Lowest level of a quantum-well structure with 450 meV barriers

In this cross-section the outer rectangles reach to infinity. The inner columns are 3, 3 and 6 nm wide, and the inner rows, from the top, 8 and 3 nm high.

  1    2    3    4    5
  6    7   [8]   9   10
 11  [12] [13] [14]  15
 16   17  [18]  19   20

Brackets mark the well material, with V = 0 and effective mass m = 0.025. Elsewhere V = 450 meV and m = 0.067. Bound the lowest level E of −∇·c∇ + V in the plane, where c = (38.1/m) meV·nm², and its binding energy below the continuum of the quantum wells. Then bound the probabilities of some well-occupied rectangles.

Bounds, including those on the binding energy and probabilities, are rounded outwards (lower ones down, upper ones up). Gaps, binding energies and the probabilities' ranges come from the printed bounds.

In meV and nm, c = 1524 in the well and 568.7 outside. Motion along any one column or row costs at least that line's one-dimensional lowest level ε.

line | well widths | ε ≥
column 1, 6, 11, 16 | no well | 450
column 2, 7, 12, 17 | 3 nm | 216.4
column 3, 8, 13, 18 | unbounded | 0
column 4, 9, 14, 19 | 3 nm | 216.4
column 5, 10, 15, 20 | no well | 450
row 1, 2, 3, 4, 5 | no well | 450
row 6, 7, 8, 9, 10 | 3 nm | 216.4
row 11, 12, 13, 14, 15 | 12 nm | 47.4
row 16, 17, 18, 19, 20 | 3 nm | 216.4

The outermost lines put the continuum's edge between 216.484 and 216.485. With ε as the potential along the other axis, and the smaller c throughout, the adiabatic bound is E ≥ 127.6 by columns and 154.4 by rows. Hard walls around a 3 nm strip give E ≤ 1524×π²/9 ≤ 1671.3, too high to show binding.

Hersch's method gives each shared border its own number p, and adds p∫ψ² over that border to the energy on one side and −p∫ψ² on the other, which changes nothing in total. Each rectangle then separates into intervals with these Robin coefficients at their ends (c∂ψ/∂n + pψ = 0), and E is at least the lowest rectangle's level. The table gives each interval's two coefficients and its ground state, with rounded constants and coordinates measured within the rectangle, and adds up the exact levels, each rounded down.

rectangle | x ends: ground state | y ends: ground state | level ≥
1 | (open, −380): exp(0.668x) | (−70, open): exp(−0.123y) | 450 − 254.0 − 8.7 = 187.3
2 | (380, −370): sinh(0.650x + 2.1) | (−130, open): exp(−0.229y) | 450 − 240.5 − 29.8 = 179.7
3 | (370, 380): cos(0.571x − 0.85) | (−510, open): exp(−0.897y) | 450 + 185.5 − 457.4 = 178.1
4 | (−380, 360): cosh(0.668(6−x) + 1.8) | (−70, open): exp(−0.123y) | 450 − 254.0 − 8.7 = 187.3
5 | (−360, open): exp(−0.633x) | (−150, open): exp(−0.264y) | 450 − 228.0 − 39.6 = 182.4
6 | (open, −260): exp(0.457x) | (−290, 70): cosh(0.510(8−y) + 0.25) | 450 − 118.9 − 148.0 = 183.1
7 | (260, −320): cosh(0.567x + 1.1) | (−220, 130): cosh(0.387(8−y) + 0.68) | 450 − 182.7 − 85.3 = 182.0
8 | (320, 280): cos(0.345x − 0.55) | (−150, 510): sinh(0.0458(8−y) + 0.14) | 181.6 − 3.2 = 178.4
9 | (−280, 120): cosh(0.493(6−x) + 0.46) | (−270, 70): cosh(0.475(8−y) + 0.27) | 450 − 138.5 − 128.4 = 183.1
10 | (−120, open): exp(−0.211x) | (−370, 150): cosh(0.651(8−y) + 0.43) | 450 − 25.4 − 240.8 = 183.8
11 | (open, −490): exp(0.862x) | (280, 290): cos(0.515y − 0.76) | 450 − 422.3 + 150.6 = 178.3
12 | (490, −140): sin(0.195x + 0.55) | (170, 220): cos(0.283y − 0.38) | 58.0 + 121.7 = 179.7
13 | (140, 110): cos(0.229x − 0.38) | (160, 150): cos(0.254y − 0.39) | 79.8 + 98.2 = 178.0
14 | (−110, 510): sin(0.113(6−x) + 0.32) | (250, 270): cos(0.323y − 0.47) | 19.3 + 159.4 = 178.7
15 | (−510, open): exp(−0.897x) | (380, 370): cos(0.571y − 0.86) | 450 − 457.4 + 185.5 = 178.1
16 | (open, −270): exp(0.475x) | (open, −280): exp(0.492y) | 450 − 128.2 − 137.9 = 183.9
17 | (270, −350): cosh(0.619x + 1.0) | (open, −170): exp(0.299y) | 450 − 218.3 − 50.9 = 180.8
18 | (350, 300): cos(0.358x − 0.57) | (open, −160): exp(0.105y) | 195.1 − 16.8 = 178.3
19 | (−300, 100): cosh(0.528(6−x) + 0.35) | (open, −250): exp(0.440y) | 450 − 158.9 − 110.0 = 181.1
20 | (−100, open): exp(−0.176x) | (open, −380): exp(0.668y) | 450 − 17.6 − 254.0 = 178.4

Hence E ≥ 178.0, set by rectangle 13. Subdividing tightens this. Each row below uses the optimal p on its grid for the lower bound, and Rayleigh–Ritz with piecewise biquadratic functions for the upper one. Those end in exponential tails.

parts per inner side | per open side | numbers p | lower | upper | gap/binding | time
1 | 1 | 31 | 179.2 | 202.4 | 87% | 10 ms
2 | 2 | 142 | 186.7 | 191.0 | 16% | 30 ms
4 | 4 | 604 | 188.7 | 189.9 | 4.5% | 70 ms
8 | 8 | 2488 | 189.39 | 189.71 | 1.2% | 0.3 s
16 | 17 | 10676 | 189.605 | 189.686 | 0.30% | 1.7 s

It binds by 26.798 to 26.880 meV (the table divides by the first), where the adiabatic bound allows 62.1 and the certificate 38.5.

Add a potential ±v where the ground state has probability P. As a trial state it gives E(±v) ≤ E ± vP, so with E ≤ 189.686, Hersch's lower bounds on E(+v) and E(−v) confine P.

place | v | E(+v) ≥ | E(−v) ≥ | proved range of P | best trial state
18 | 5 | 190.396 | 188.352 | 14.2% to 26.7% | 20.5%
13 | 5 | 190.261 | 188.528 | 11.5% to 23.2% | 17.3%
8 | 5 | 190.177 | 188.593 | 9.8% to 21.9% | 15.8%
14 | 5 | 190.115 | 188.664 | 8.5% to 20.5% | 14.4%
the barrier | 5 | 190.546 | 188.244 | 17.2% to 28.9% | 23.1%